The best order of 9 unequal ions in a linear harmonic trap

9 classical particles move on the x axis: 4 of kind A (charge q = 2, trap energy x²), 4 of kind B (charge q = 6, trap energy 3x²) and 1 of kind C (charge q = 9, trap energy 4.5x²). A pair at distance r adds qq′/r. Find the order in the ground state, and enclose its energy E₀.

Bounds, including the cost of other orders, are rounded outwards (lower ones down, upper ones up), and the closest rival's energy down and its slack up. Percentages come from the printed bounds.

Clusters first. Write each trap energy as kx²/2. The k total 41, so Lagrange's identity bounds the trap energy below by Σ_pairs kk′r²/82, and each pair can be minimized alone.
pair | number | energy | best r | minimum
AA | 6 | (2/41)r² + 4/r | 3.448 | 1.7400
AB | 16 | (6/41)r² + 12/r | 3.448 | 5.2201
AC | 4 | (9/41)r² + 18/r | 3.448 | 7.8301
BB | 6 | (18/41)r² + 36/r | 3.448 | 15.6603
BC | 4 | (27/41)r² + 54/r | 3.448 | 23.4904
So E₀ ≥ 313.20. The sum of a triple's three such pair energies has the minimum (certified as below) AAA 5.824 (×4), ABA 13.057 (×24), ACA 18.352 (×6), ABB 28.271 (×24), ACB 39.002 (×16), BBB 52.417 (×4), BCB 69.057 (×6). Each pair lies in 7 triples, and dividing the total by 7 gives E₀ ≥ 339.04. The 126 clusters of 4, divided by 21, give 361.07. The 126 clusters of 5, divided by 35, give 379.07.

In a fixed order each pair energy is convex in x′ − x, so it lies above its tangent at trial positions, a constant force qq′/r². The particles then decouple. With G the net force on one from the others, minimizing kx²/2 − Gx gives E ≥ E_trial − Σ (kx − G)²/(2k) for that whole order. Take AABBCBBAA at −4.94, −4.02, −2.87, −1.49, 0, 1.49, 2.87, 4.02, 4.94. For each later particle, a row gives the distance, the pair energy and the force on that particle.
A₁ | 0.92, 4.34783, 4.726 | 2.07, 5.7971, 2.801 | 3.45, 3.47826, 1.008 | 4.94, 3.64372, 0.738 | 6.43, 1.86625, 0.29 | 7.81, 1.53649, 0.197 | 8.96, 0.44643, 0.05 | 9.88, 0.40486, 0.041
A₂ | 1.15, 10.43478, 9.074 | 2.53, 4.74308, 1.875 | 4.02, 4.47761, 1.114 | 5.51, 2.17786, 0.395 | 6.89, 1.74165, 0.253 | 8.04, 0.49751, 0.062 | 8.96, 0.44643, 0.05
B₃ | 1.38, 26.08696, 18.904 | 2.87, 18.81533, 6.556 | 4.36, 8.25688, 1.894 | 5.74, 6.27178, 1.093 | 6.89, 1.74165, 0.253 | 7.81, 1.53649, 0.197
B₄ | 1.49, 36.24161, 24.323 | 2.98, 12.08054, 4.054 | 4.36, 8.25688, 1.894 | 5.51, 2.17786, 0.395 | 6.43, 1.86625, 0.29
C₅ | 1.49, 36.24161, 24.323 | 2.87, 18.81533, 6.556 | 4.02, 4.47761, 1.114 | 4.94, 3.64372, 0.738
B₆ | 1.38, 26.08696, 18.904 | 2.53, 4.74308, 1.875 | 3.45, 3.47826, 1.008
B₇ | 1.15, 10.43478, 9.074 | 2.07, 5.7971, 2.801
A₈ | 0.92, 4.34783, 4.726
particle | G | kx | slack
A₁ | −9.851 | −9.88 | 0.00021
A₂ | −8.097 | −8.04 | 0.00081
B₃ | −17.022 | −17.22 | 0.0033
B₄ | −9.169 | −8.94 | 0.0044
C₅ | 0 | 0 | 0
B₆ | 9.169 | 8.94 | 0.0044
B₇ | 17.022 | 17.22 | 0.0033
A₈ | 8.097 | 8.04 | 0.00081
A₉ | 9.851 | 9.88 | 0.00021
The rows' pair energies sum to 21.52094 + 24.51892 + 62.70909 + 60.62314 + 63.17827 + 34.3083 + 16.23188 + 4.34783, and the trap adds 143.87000. The minimum for AABBCBBAA is therefore in [431.290, 431.309].

trial for AABBCBBAA | lower | upper | gap/E₀
equal spacing 1.2 from −4.8, matched to the equilibrium | 375 | 442 | 16%
equilibrium rounded to 0.1 | 430.1 | 431.5 | 0.32%
equilibrium rounded to 0.01 | 431.290 | 431.309 | 0.0044%
equilibrium rounded to 0.001 | 431.30719 | 431.30735 | 3.7×10⁻⁵%
Measured from the final upper bound, the cluster bounds leave 27%, 21%, 16% and 12%.

The closest rival, AABBBCBAA, taken at −4.95, −4.04, −2.89, −1.53, −0.24, 1.24, 2.83, 3.99, 4.91, has the unbalanced forces −0.084, 0.089, −0.065, 0.326, −0.024, −0.264, −0.045, 0.022, 0.046, so it can't go below its energy less its slack, 431.761 − 0.018 = 431.743. Certifying all 318 orders (up to reflection) at their equilibria, in interval arithmetic, took 0.8 s. The table has the lowest 14 and the highest two.
rank | order | spacings | E, at least
1 | AABBCBBAA | 0.92, 1.15, 1.38, 1.49, 1.49, 1.38, 1.15, 0.92 | 431.30732
2 | AABBBCBAA | 0.92, 1.15, 1.36, 1.29, 1.48, 1.59, 1.16, 0.92 | 431.760
3 | AAABBCBBA | 0.88, 0.76, 1.04, 1.32, 1.48, 1.52, 1.45, 1.37 | 432.266
4 | AAABCBBBA | 0.89, 0.76, 1.05, 1.53, 1.47, 1.31, 1.44, 1.37 | 432.35
5 | AABBCBABA | 0.92, 1.15, 1.37, 1.49, 1.48, 0.98, 1.03, 1.35 | 432.64
6 | AABBBCABA | 0.92, 1.15, 1.36, 1.28, 1.47, 1.17, 1.05, 1.36 | 432.89
7 | AABACBBBA | 0.91, 1.14, 1.00, 1.13, 1.46, 1.31, 1.44, 1.37 | 432.92
8 | AABABCBBA | 0.91, 1.14, 0.97, 0.94, 1.46, 1.52, 1.45, 1.37 | 433.05
9 | AABBCABBA | 0.92, 1.15, 1.37, 1.48, 1.09, 0.95, 1.43, 1.37 | 433.06
10 | AAABBBCBA | 0.88, 0.75, 1.03, 1.31, 1.27, 1.49, 1.67, 1.39 | 433.10
11 | AABCBBABA | 0.92, 1.16, 1.59, 1.47, 1.27, 0.97, 1.02, 1.35 | 433.13
12 | AABBBBCAA | 0.91, 1.15, 1.36, 1.27, 1.27, 1.53, 1.38, 0.94 | 433.14
13 | AAACBBBBA | 0.90, 0.78, 1.25, 1.50, 1.27, 1.30, 1.43, 1.37 | 433.21
14 | AABBACBBA | 0.91, 1.15, 1.35, 0.93, 1.08, 1.51, 1.45, 1.37 | 433.25
317 | BBAAAABBC | 1.49, 0.89, 0.56, 0.54, 0.55, 0.84, 1.26, 1.64 | 448.58
318 | BBBAAAABC | 1.52, 1.29, 0.84, 0.54, 0.53, 0.55, 0.86, 1.61 | 448.95
The first equilibrium's energy is at most 431.30733. So 431.30732 ≤ E₀ ≤ 431.30733, and the ground state is AABBCBBAA. Any inequivalent order costs at least 0.45 more, about 0.10% of E₀.